Band minimum with Rashba spin–orbit coupling, in an oblique lattice with plane group p2

A spin-½ particle in the infinite plane has H = p² + 0.8 p₁σy − 0.8 p₂σx + V, where p₁ and p₂ are the components of −i∇ along ∇x and across it (on the side of ∇y), and

V = 0.6 C₁ − 0.5 C₂
C₁ = cos x
C₂ = cos(x − y)

The coordinates are the phases bᵢ·r of the cell's reciprocal basis, so ∇² = ∂x² + 0.5∂x∂y + 1.5∂y², with energies in units of ħ²b₁²/2m. Reciprocal vectors G = (h, j) have integer entries, and |G|² = h² + 0.5hj + 1.5j². Bound its least energy E₁ over all Bloch vectors. Γ is the point k = 0.

Bounds are rounded outwards (lower ones down, upper ones up), and squared distances are rounded up. Percentages come from the printed numbers.

Term by term, V ≥ v = −(0.6×1 + 0.5×1) = −1.1. First bound E₀, the least energy of p² + V, whose eigenfunction is positive and so fully symmetric.

function | t = p² | mean square
f₁ = 1 | 0 | 1
f₂ = cos x | 1 | 1/2
f₃ = cos y | 1.5 | 1/2
f₄ = cos(x − y) | 2 | 1/2
f₅ = cos 2x | 4 | 1/2
f₆ = cos(2x − y) | 4.5 | 1/2

C₁f₁ = f₂
C₂f₁ = f₄
Vf₁ = 0.6 f₂ − 0.5 f₄
C₁f₂ = (1/2) f₁ + (1/2) f₅
C₂f₂ = (1/2) f₃ + (1/2) f₆
Vf₂ = 0.3 f₁ − 0.25 f₃ + 0.3 f₅ − 0.25 f₆

Orthogonal to f₁ and f₂, p² + V ≥ t + v ≥ 1.5 − 1.1 = 0.4. So E = −0.267 is a lower bound if the Schur complement of p² + V − E on f₁ and f₂ is nonnegative. Each other function lowers that by at most the product of its couplings over t + v − E, which leaves [[a, b], [b, c]], with
a = 0.267 − 0.125/1.167 ≥ 0.1598
c = 0.6335 − 0.03125/0.667 − 0.045/3.167 − 0.03125/3.667 ≥ 0.5639
b = 0.3
As a > 0 and ac ≥ b², E₀ ≥ −0.267. From above, f₁ + u f₂ has energy (0.6 u + 0.5 u²)/(1 + 0.5 u²), and u = −0.52 gives E₀ ≤ −0.155. More functions give −0.2226 ≤ E₀ ≤ −0.2225.

Without V the least energy is min [p² − 0.8 |p|] = −0.16, so E₁ ≥ −1.260. Multiplying the minimizing spinor plane wave by that eigenfunction gives E₁ ≤ E₀ − 0.16 ≤ −0.382. Completing squares, H = (p₁ + 0.4σy)² + (p₂ − 0.4σx)² − 0.32 + V. A gauge field, even a matrix one, can't bring the kinetic energy below that of the spinor's modulus, so this diamagnetic inequality gives E₁ ≥ E₀ − 0.32 ≥ −0.543. Or give a share s of p² to the spin terms and the rest to V, and add the two parts' least energies. These rows include the best of s = 0.1, 0.2, …, 0.9:

s | spin part ≥ | lattice part ≥ | E₁ ≥
0.3 | −0.534 | −0.298 | −0.832
0.5 | −0.320 | −0.377 | −0.697
0.7 | −0.229 | −0.505 | −0.734

V's symmetries, with the spin turned to match, and time reversal leave 1/2 of the zone, a polygon with corners (3/23, −12/23), (−3/23, 12/23), (14/23, −10/23), (9/23, 10/23) and (9/23, −13/23). Keep 78 spinor waves, and use H ≥ p² − 0.8 |p| − 1.1 on the rest, with |p| ≥ |G| − max |k|, in a Schur complement at energy 0.6, to get a lower matrix. Cut the domain into cells, and let μ be the lower matrix's least eigenvalue at k, which is at most the lowest band there. For any point c, μ − |k − c|² is concave in k, so its least value at the corners bounds the whole cell. With rounded entries, eight triangles give E₁ ≥ −0.527:

corners | μ there | c | squared distance to c | least difference
(0, 0), (−3/23, 12/23), (9/46, 5/23) | −0.352, −0.417, −0.452 | (0, 0.3) | 0.135, 0.077, 0.041 | −0.494
(3/23, −12/23), (0, 0), (6/23, −1/23) | −0.417, −0.352, −0.402 | (0.19, −0.29) | 0.092, 0.135, 0.105 | −0.509
(3/23, −12/23), (14/23, −10/23), (6/23, −1/23) | −0.417, −0.428, −0.402 | (0.31, −0.33) | 0.105, 0.091, 0.119 | −0.522
(3/23, −12/23), (14/23, −10/23), (9/23, −13/23) | −0.417, −0.428, −0.428 | (0.38, −0.48) | 0.071, 0.061, 0.011 | −0.489
(9/46, 5/23), (−3/23, 12/23), (9/23, 10/23) | −0.452, −0.417, −0.428 | (0.14, 0.4) | 0.049, 0.079, 0.070 | −0.501
(6/23, −1/23), (0, 0), (9/23, 10/23) | −0.402, −0.352, −0.428 | (0.23, 0.24) | 0.118, 0.167, 0.099 | −0.527
(6/23, −1/23), (1/2, 0), (9/23, 10/23) | −0.402, −0.401, −0.428 | (0.33, 0.21) | 0.110, 0.078, 0.087 | −0.515
(6/23, −1/23), (14/23, −10/23), (1/2, 0) | −0.402, −0.428, −0.401 | (0.49, −0.24) | 0.088, 0.060, 0.088 | −0.490

Ritz's value at about (0.372, 0.261), found by the bisection below, gives E₁ ≤ −0.459521. The slack is the distance to the best upper bound, as a share of E₀ − E₁ ≈ 0.237. Now bisect the worst cell repeatedly, each half keeping its parent's bound if that is better. Here the corner values and distances aren't rounded.

method | E₁ ≥ | slack | time
diamagnetic | −0.543 | 35% | –
sharing, s = 0.5 | −0.697 | 100% | –
three triangles | −0.828 | 155% | 18 ms
eight triangles | −0.523 | 27% | 75 ms
30 triangles | −0.4685 | 3.8% | 0.3 s
120 triangles | −0.459565 | 0.019% | 1.3 s

So −0.459565 ≤ E₁ ≤ −0.459521. At Γ the band is at least −0.352, so the minimum isn't there. The spin terms gain between 1.48 and 1.49 times what they do without V. At other couplings:

spin–orbit terms times | E₀ − E₁ | without V | a near-best k
0.5 | [0.058, 0.059] | 0.040 | (−0.01, 0.16)
1 | [0.236, 0.238] | 0.160 | (0.37, 0.26)
1.5 | [0.508, 0.509] | 0.360 | (0.35, 0.39)